Casimir bounds for Fe₈ as a sulfide-bridged singly bridged double cubane

Sites 1, 2, 3, 6, 7, 8 are Fe²⁺ (s = 2); sites 4, 5 are Fe³⁺ (s = 5/2). H = Σ J Sᵢ·Sⱼ over 13 bonds (model values, cm⁻¹):
J = 250 on 4–5
J = 150 on 1–2, 1–3, 2–3, 6–7, 6–8, 7–8
J = 100 on 1–4, 2–4, 3–4, 5–6, 5–7, 5–8
Bound E₀, the lowest of its 562,500 energies, by splitting H into solvable pieces.

Bounds are rounded outwards (lower ones down, upper ones up). Gaps, the slack and its shares come from the printed numbers.

If H is a sum of pieces, E₀ is at least the sum of their lowest eigenvalues. S(A) sums the spins on the sites A, so S(A)² = Σ s(s+1) + 2Σ Sᵢ·Sⱼ. Two such spins of sizes a and b, coupled to c (written a ⊗ b → c), have S(A)·S(B) = [c(c+1) − a(a+1) − b(b+1)]/2. Images are under the 72 symmetries generated by (2 3), (7 8), (6 7), (1 2) and (1 6)(2 7)(3 8)(4 5).

Minimizing each bond, E₀ ≥ −6×150×2×(2 + 1) − 6×100×2×(5/2 + 1) − 250×(5/2)×(5/2 + 1) = −11787.5. That would need S₄·S(1,2,3,5) = −3×7 − 8.75 = −29.75, below its minimum −23.75.

A star is a site with some of its neighbours. A linear program shares the couplings among stars:
  100 S₄·S(1,2,3,5) ≥ −100×(5/2)×(17/2 + 1) = −2375; likewise S₅·S(4,6,7,8)
  75 S₁·S(2,3) ≥ −75×2×(4 + 1) = −750; likewise S₂·S(1,3), S₃·S(1,2), S₆·S(7,8), S₇·S(6,8) and S₈·S(6,7)
  50 S₄·S₅ ≥ −50×(5/2)×(5/2 + 1) = −437.5
Pairs in several pieces get their full J: 2×75 = 150 on 1–2; 2×100 + 50 = 250 on 4–5 (and pairs equivalent by symmetry). So E₀ ≥ −2×2375 − 6×750 − 437.5 = −9687.5. No weights do better: ⟨Sᵢ·Sⱼ⟩ = −5 on 1–2, 1–3, 1–4, 2–3, 2–4, 3–4, 5–6, 5–7, 5–8, 6–7, 6–8, 7–8; −8.75 on 4–5 obeys all such inequalities at this energy. But it makes S(1,2,3,4)² = 26.75 + 2×(−6×5) = −33.25, below its minimum 0.75.

Adding triangles and tetrahedra:
  50 S(1,2,3,4)² ≥ 50×(1/2)×(3/2) = 37.5; likewise S(5,6,7,8)²
  25 S(1,2,3)² ≥ 0; likewise S(6,7,8)²
  250 S₄·S₅ ≥ −250×(5/2)×(5/2 + 1) = −2187.5
Pairs in several pieces get their full J: 100 + 50 = 150 on 1–2 (and pairs equivalent by symmetry). Subtract the squares' s(s+1) terms, 450×6 + 100×8.75 = 3575. So E₀ ≥ 2×37.5 − 2187.5 − 3575 = −5687.5. Bicliques such as S(1,2)·S(3,4) gain nothing.

S(A)², S(B)² and S(A)·S(B) commute, so mixed pieces are solvable too, bonded or not:
  100 S₄·S(1,2,3,5) + 30 S(1,2,3,5)² is least at 5/2 ⊗ 7/2 → 1: 100×(−11.25) + 30×15.75 = −652.5 [2 images]
  −60 S₄·S(6,7,8) + 45 S(6,7,8)² is least at 5/2 ⊗ 1 → 7/2: −60×2.5 + 45×2 = −60 [2 images]
  50 S₄·S₅ ≥ −50×(5/2)×(5/2 + 1) = −437.5
Pairs in several pieces get their full J: 90 + 60 = 150 on 1–2; 60 − 60 = 0 on 1–5; 2×100 + 50 = 250 on 4–5 (and pairs equivalent by symmetry). Subtract the squares' s(s+1) terms, 60×8.75 + 450×6 = 3225. So E₀ ≥ −2×652.5 − 2×60 − 437.5 − 3225 = −5087.5.

Any state's mean energy bounds E₀ from above. A collinear state with 2, 3, 5, 6 down frustrates 1–4, 2–3, 5–6, 7–8 and gives −1562.5 − 4×600 − 4×500 + 2×500 + 2×600 = −3762.5. In a coupled state Sᵢ acts as gᵢS(A) (projection theorem), with g = 1 at first. Joining A to B adds the energy K times the product S(A)·S(B), where K = Σ J gᵢgⱼ over the bonds between them:
  S₁ with S₂, 2 ⊗ 2 → 2: product (6 − 6 − 6)/2 = −3, K = 150, energy −450; g scales by 1/2 and 1/2.
  S(1,2) with S₃, 2 ⊗ 2 → 1: product (2 − 6 − 6)/2 = −5, K = 2×150×(1/2) = 150, energy −750; g scales by 1/2 and 1/2.
  S(1,2,3) with S₅, 1 ⊗ 5/2 → 7/2: product (15.75 − 2 − 8.75)/2 = 2.5, K = 0, energy 0; g scales by (2 + 2.5)/15.75 = 2/7 and 5/7.
  S(1,2,3,5) with S₄, 7/2 ⊗ 5/2 → 1: product (2 − 15.75 − 8.75)/2 = −11.25, K = 2×100×(1/14) + 100×(1/7) + 250×(5/7) = 1450/7, energy −32625/14; g scales by (15.75 − 11.25)/2 = 9/4 and −5/4.
  S₇ with S₈, 2 ⊗ 2 → 1: product (2 − 6 − 6)/2 = −5, K = 150, energy −750; g scales by 1/2 and 1/2.
  S(1…5) with S(7,8), 1 ⊗ 1 → 2: product (6 − 2 − 2)/2 = 1, K = 2×100×(1/2)×(45/28) = 1125/7, energy 1125/7; g scales by 1/2 and 1/2.
  S(1…5,7,8) with S₆, 2 ⊗ 2 → 0: product (0 − 6 − 6)/2 = −6, K = 100×(45/56) + 2×150×(1/4) = 2175/14, energy −6525/7.
So E₀ ≤ −450 − 2×750 − 32625/14 + 1125/7 − 6525/7 = −70725/14, with S = 0.

method | certified E₀ | relative gap to −5054.0
13 bonds | ≥ −11787.5 | 133%
+ 46 stars | ≥ −9687.5 | 92%
+ 10 triangles and tetrahedra | ≥ −5687.5 | 13%
+ 6 bicliques | ≥ −5687.5 | 13%
5 pieces as above | ≥ −5087.5 | 0.66%
SDP, ⟨O†O⟩ ≥ 0 for O linear in the spins (5 moments, <0.1 s) | ≥ −5470.9 | 8.2%
SDP, O quadratic (37 moments, <0.1 s) | ≥ −5055.9 | 0.038%
collinear | ≤ −3762.5 | 26%
coupled | ≤ −5051.7 | 0.046%
matrix-product state (6 multiplets kept, S = 0, 1 s) | ≤ −5054.0 | 0

Uncertified ⟨Sᵢ·Sⱼ⟩, averaged over images, in the matrix-product state (coupled state in brackets): −2.67 (−2.67) on 1–2, −1.04 (−1.07) on 1–4, −8.12 (−8.04) on 4–5. The last split's slack, −5054 + 5087.5 = 33.5, divides among its pieces by how far their means in that state (from unrounded correlations) exceed their minima:
piece | mean | minimum | share with images
50 S₄·S₅ | −406.1 | −437.5 | 94%
−60 S₄·S(6,7,8) + 45 S(6,7,8)² | −59.38 | −60 | 4%
100 S₄·S(1,2,3,5) + 30 S(1,2,3,5)² | −652.09 | −652.5 | 2%